³⁵Cl in the s1/2–d3/2–f7/2 shell model with a Gaussian force, spin 3/2

³⁵Cl is modelled as three protons and four neutrons outside an inert ²⁸Si core, in the finite basis of the orbits 1s1/2, 0d3/2 and 0f7/2 at ε = 0, 1.3 and 3.6 MeV. They interact only through the force v exp(−r₁₂²/(0.6 b)²), for oscillator orbitals of length b, with v = −60, −60, 12 and 12 MeV in triplet-even, singlet-even, triplet-odd and singlet-odd states. Bound E, the lowest of the 2,798 levels with spin I = 3/2 and either parity.

Bounds are rounded outwards (lower ones down, upper ones up). Gaps come from the printed numbers, and each set of other percentages is rounded to sum to 100%, counting any unlisted rest.

Some diagonal elements of the interaction V, in MeV:
d3/2–d3/2, J = 0…3: −1.27, −0.85, −0.27, −1.13
d3/2–f7/2, J = 2…5: −1.82, −0.73, −0.46, −1.08 (T = 0) and 0.14, −0.16, 0.04, −0.89 (T = 1)
f7/2–f7/2, J = 0…7: −1.68, −0.85, −0.42, −0.49, −0.22, −0.52, −0.13, −1.13
Between J = 0 pairs in s1/2, d3/2, f7/2, V ≈ [−1.68, −0.54, −0.73; −0.54, −1.27, −1.47; −0.73, −1.47, −1.68].

Average over all determinants of protons (s1/2)² (d3/2)¹, neutrons (s1/2)² (d3/2)². Pair counts times means of the unrounded V, isospin 0 then 1, are 3·(−1.683) + 3·(−1.683) for s1/2–s1/2, 3·(−0.873) + 9·(−0.234) for s1/2–d3/2 and 1.25·(−1.048) + 1.75·(−0.440) for d3/2–d3/2. With Σε = 3.9, this centroid, taken without regard to spin, is −13.00.

H is the sum over 21 pairs of V + (ε₁ + ε₂)/6, whose lowest eigenvalues, with their (J, T), are at least −2.831 (0⁺, 1), −2.023 (1⁺, 0), −1.389 (1⁺, 0) and −1.008 (0⁺, 1). So E ≥ 21·(−2.831) ≥ −59.46. By Sasaki's bound one pair state holds at most (7 − 1)/2 = 3 pairs, so filling the multiplets gives E ≥ 9·(−2.831) + 9·(−2.023) + 3·(−1.389) ≥ −47.86.

Minimizing ⟨H⟩ over two-body density matrices that obey necessary conditions gives a lower bound. Coupled to good angular momentum, the matrix has 47 entries, with ⟨I²⟩ = 15/4 (which fixes the spin only on average) and ⟨T²⟩ ≥ 3/4. D, Q and G require ⟨O†O⟩ ≥ 0 for O = aa, a†a† and a†a, and T1 and T2 require ⟨O†O + OO†⟩ ≥ 0 for a†a†a† and a†a†a, in blocks labelled by the rank, parity and isospin of O. Where a row's optimum clearly violates a block not yet imposed, one is named.
conditions | blocks, largest size | E ≥ | gap | violated eigenvalue | time
D | 18, 4 | −46.75 | 1330% | G(1⁺, 0): −4.7 | 20 ms
DQ | 36, 4 | −45.40 | 1273% | G(1⁺, 0): −2.7 | 40 ms
DG | 42, 5 | −17.48 | 90% | T2(3/2⁺, 1/2): −0.10 | 50 ms
DQG | 60, 5 | −17.48 | 90% | T2(3/2⁺, 1/2): −0.10 | 60 ms
+T1 | 93, 13 | −17.40 | 86% | T2(3/2⁺, 1/2): −0.062 | 0.1 s
+T2 | 132, 38 | −16.63 | 54% | – | 0.4 s
From above, diagonalization in the better parity sector (15,384 states, 0.6 s) gives −15.36. So −16.63 ≤ E ≤ −15.36 MeV, with the lower bound from the +T2 row, whose own certificate isn't printed. Gaps to that upper bound are shares of 2.36 MeV, the trial state's gain below the centroid.

In the trial state, the DQG certificate's squares make up its gap of 2.12 MeV (G 87%, D 13%). Of its 24 G blocks, these matter most. Listed, from unrounded values, are the lowest eigenvalue at the DQ optimum, the MeV lost if the block is dropped, its squares' value in the trial state, and the main transitions in its leading square.
block | eigenvalue | loss | value | transitions
(1⁺, 0) | −2.68 | 2.1 | 0.44 | 60% f7/2→f7/2, 18% d3/2→d3/2, 14% s1/2→s1/2
(1⁺, 1) | −0.70 | 0.93 | 0.57 | 52% f7/2→f7/2, 20% d3/2→s1/2, 15% d3/2→d3/2
(3⁻, 0) | −0.76 | 0.77 | 0.19 | 72% f7/2→s1/2, 20% f7/2→d3/2, 5% d3/2→f7/2
(2⁺, 0) | −1.82 | 0.26 | 0.10 | 92% d3/2→s1/2, 7% s1/2→d3/2
(3⁺, 0) | −1.17 | 0.18 | 0.25 | 97% f7/2→f7/2
(0⁺, 1) | −0.25 | 0.094 | 0.08 | 82% s1/2→s1/2, 18% f7/2→f7/2
(5⁻, 0) | −0.52 | 0.080 | 0.07 | 87% f7/2→d3/2, 13% d3/2→f7/2
(2⁻, 1) | −0.05 | 0.049 | 0.08 | 96% f7/2→d3/2, 4% d3/2→f7/2

The orbits' occupations (uncertified), and the number of pairs in the fullest J = 0 isotriplet:
optimum | s1/2 | d3/2 | f7/2 | pairs
DQ | 2.82 | 1.89 | 2.29 | 15.62
DQG | 3.46 | 2.86 | 0.68 | 2.90
+T1 | 3.55 | 2.77 | 0.68 | 2.93
+T2 | 3.74 | 2.73 | 0.53 | 2.92
diagonalization | 3.87 | 2.86 | 0.28 | 2.89

With ⟨H⟩ ≤ −15.36 added, the last rung proves that the lowest state has, on average, 2.80 to 4.00 nucleons in s1/2, 1.70 to 3.66 in d3/2 and 0.01 to 1.59 in f7/2.